When does the well e^(−2r) (1 − e^(−r))³ first bind in the s wave? Pointwise and averaged bounds

Take H = −∇² − g v(r) (ħ = 1, mass ½) in the continuum in three dimensions, with v(r) = e^(−2r) (1 − e^(−r))³. Bound states with ℓ = 0 appear at g = g₁, g₂, …. Write the radial function at zero energy as f/r, and bound g₁ by iterating from f₀ = 1. Compare the start 1 − e^(−2r), and the case of v multiplied by e^(−r).

Bounds are rounded outwards (lower ones down, upper ones up), and Temple's parameter ρ is rounded down. Errors and gaps come from the printed numbers.

Let h = Gf be the bounded solution of −h″ = v f with h(0) = 0. G has a positive kernel and eigenvalues 1/gⱼ, so g₁ lies between the extremes of f/Gf for any positive f (Collatz–Wielandt). Put fₙ₊₁ = Gfₙ.

v f₀ = e^(−2r) − 3e^(−3r) + 3e^(−4r) − e^(−5r)
f₁ = 77/1200 − e^(−2r)/4 + e^(−3r)/3 − 3e^(−4r)/16 + e^(−5r)/25
f₀/f₁ has its minimum 1/(77/1200) = 1200/77 ≈ 15.584 at r = ∞, and diverges at r = 0.
v f₁ = 77e^(−2r)/1200 − 77e^(−3r)/400 − 23e^(−4r)/400 + 1223e^(−5r)/1200 − 31e^(−6r)/16 + 741e^(−7r)/400 − 1219e^(−8r)/1200 + 123e^(−9r)/400 − e^(−10r)/25
f₂ = 2824889/846720000 − 77e^(−2r)/4800 + 77e^(−3r)/3600 + 23e^(−4r)/6400 − 1223e^(−5r)/30000 + 31e^(−6r)/576 − 741e^(−7r)/19600 + 1219e^(−8r)/76800 − 41e^(−9r)/10800 + e^(−10r)/2500
f₁/f₂ has its minimum (77/1200)/(2824889/846720000) = 54331200/2824889 ≈ 19.233 at r = ∞, and has its maximum, from the slopes, (1/20)/(769/336000) = 16800/769 ≈ 21.847 at r = 0. Then f₃ and f₄ are found in the same way, but not written out.

G is symmetric, so aᵢ₊ⱼ = ∫₀^∞ v fᵢ fⱼ dr depends only on i + j, and each aₖ/aₖ₊₁ is a Rayleigh quotient above g₁.
a₀ = 1/2 − 1 + 3/4 − 1/5 = 1/20 = 0.05
a₁ = 769/336000 ≈ 0.002288690, a₀/a₁ = 16800/769 ≈ 21.84655
a₂ ≈ 0.00011357114, a₁/a₂ = 197940600/9822359 ≈ 20.15204
a₃ ≈ 5.6777274×10⁻⁶, a₂/a₃ ≈ 20.00292
a₄ ≈ 2.8409314×10⁻⁷, a₃/a₄ ≈ 19.98544

Temple's inequality needs a number ρ ≤ g₂. Here Tr G = ∫ r v dr = 77/1200 ≈ 0.064167, so g₁ ≤ a₁/a₂ ≤ 20.16 gives g₂ ≥ 1/(77/1200 − 1/20.16) ≥ 68.6. With ρ = 68.6, g₁ ≥ (ρaₖ₊₁ − aₖ)/(ρaₖ₊₂ − aₖ₊₁) if the numerator is positive, and k = 0 gives about 0.107004/0.00550229. The row for fₙ gives the extremes of fₙ₋₁/fₙ, and then Temple's lower and Rayleigh's upper bound from the unrounded moments up to a₂ₙ, each pair with its relative gap.

iterate | least ratio | greatest | gap/g₁ | Temple | Rayleigh | gap/g₁
f₁ | 15.5 | none | open | 19.44 | 20.16 | 3.6%
f₂ | 19.23 | 21.9 | 13% | 19.9782 | 19.9855 | 0.037%
f₃ | 19.87 | 20.16 | 1.5% | 19.982850 | 19.982967 | 0.00059%
f₄ | 19.967 | 20.003 | 0.18% | 19.9829234 | 19.98292539 | 0.000010%

A validated node count gives 19.98292468 < g₁ < 19.98292469, and g₂ ≈ 153.9. Measured from the middle of that interval, the last step divided the least ratio's error by 7.1 and Rayleigh's by 60. Knowing g₂ ≥ 153 would raise Temple's bound at f₂ to 19.98281, and cut its error from 0.024% to 0.00057%.

Starting instead from f₀ = 1 − e^(−2r):
v f₀ = e^(−2r) − 3e^(−3r) + 2e^(−4r) + 2e^(−5r) − 3e^(−6r) + e^(−7r)
f₁ = 1727/29400 − e^(−2r)/4 + e^(−3r)/3 − e^(−4r)/8 − 2e^(−5r)/25 + e^(−6r)/12 − e^(−7r)/49
f₀/f₁ has its minimum 1/(1727/29400) = 29400/1727 ≈ 17.024 at r = ∞, and has its maximum, from the slopes, 2/(3/70) = 140/3 ≈ 46.667 at r = 0. Indeed f₀ − (29400/1727)f₁ = z²(1 − z)(5623 − 4177z − 502z² + 1850z³ − 600z⁴)/1727 ≥ 0, with z = e^(−r). Then f₂ is found in the same way, but not written out.
a₀ = 1/2 − 1 + 1/4 + 1 − 5/6 − 1/7 + 3/8 − 1/9 = 19/504 ≈ 0.03769841
a₁ = 361411/196196000 ≈ 0.001842092, a₀/a₁ = 66566500/3252699 ≈ 20.46500
a₂ ≈ 0.00009193098, a₁/a₂ ≈ 20.03777
So a₁/a₂ gives g₁ ≤ 20.038, an error of 0.28% instead of 0.89%, and f₁/f₂ lies between 19.51 and 20.90, a gap of 7.0% instead of 13%.

For v multiplied by e^(−r), from f₀ = 1:
v f₀ = e^(−3r) − 3e^(−4r) + 3e^(−5r) − e^(−6r)
f₁ = 19/1200 − e^(−3r)/9 + 3e^(−4r)/16 − 3e^(−5r)/25 + e^(−6r)/36
f₀/f₁ has its minimum 1/(19/1200) = 1200/19 ≈ 63.158 at r = ∞, and diverges at r = 0. Then f₂ is found in the same way, but not written out.
a₀ = 1/3 − 3/4 + 3/5 − 1/6 = 1/60 ≈ 0.01666667
a₁ = 18937/99792000 ≈ 0.0001897647, a₀/a₁ = 1663200/18937 ≈ 87.82806
a₂ ≈ 2.3370182×10⁻⁶, a₁/a₂ = 579472200/7136401 ≈ 81.19950
a₃ ≈ 2.8985521×10⁻⁸, a₂/a₃ ≈ 80.62709
a₄ ≈ 3.5979437×10⁻¹⁰, a₃/a₄ ≈ 80.56135
Tr G = 19/1200 ≈ 0.015833 and g₁ ≤ a₁/a₂ ≤ 81.2 allow ρ = 284. Temple's quotient at f₂ is about (5.89487×10⁻⁶)/(7.31961×10⁻⁸), so the moments give 80.535 ≤ g₁ ≤ 80.5614, while f₁/f₂ lies between 77.6 and 87.9. These gaps are 0.033% and 13% of the node count's g₁ ≈ 80.55.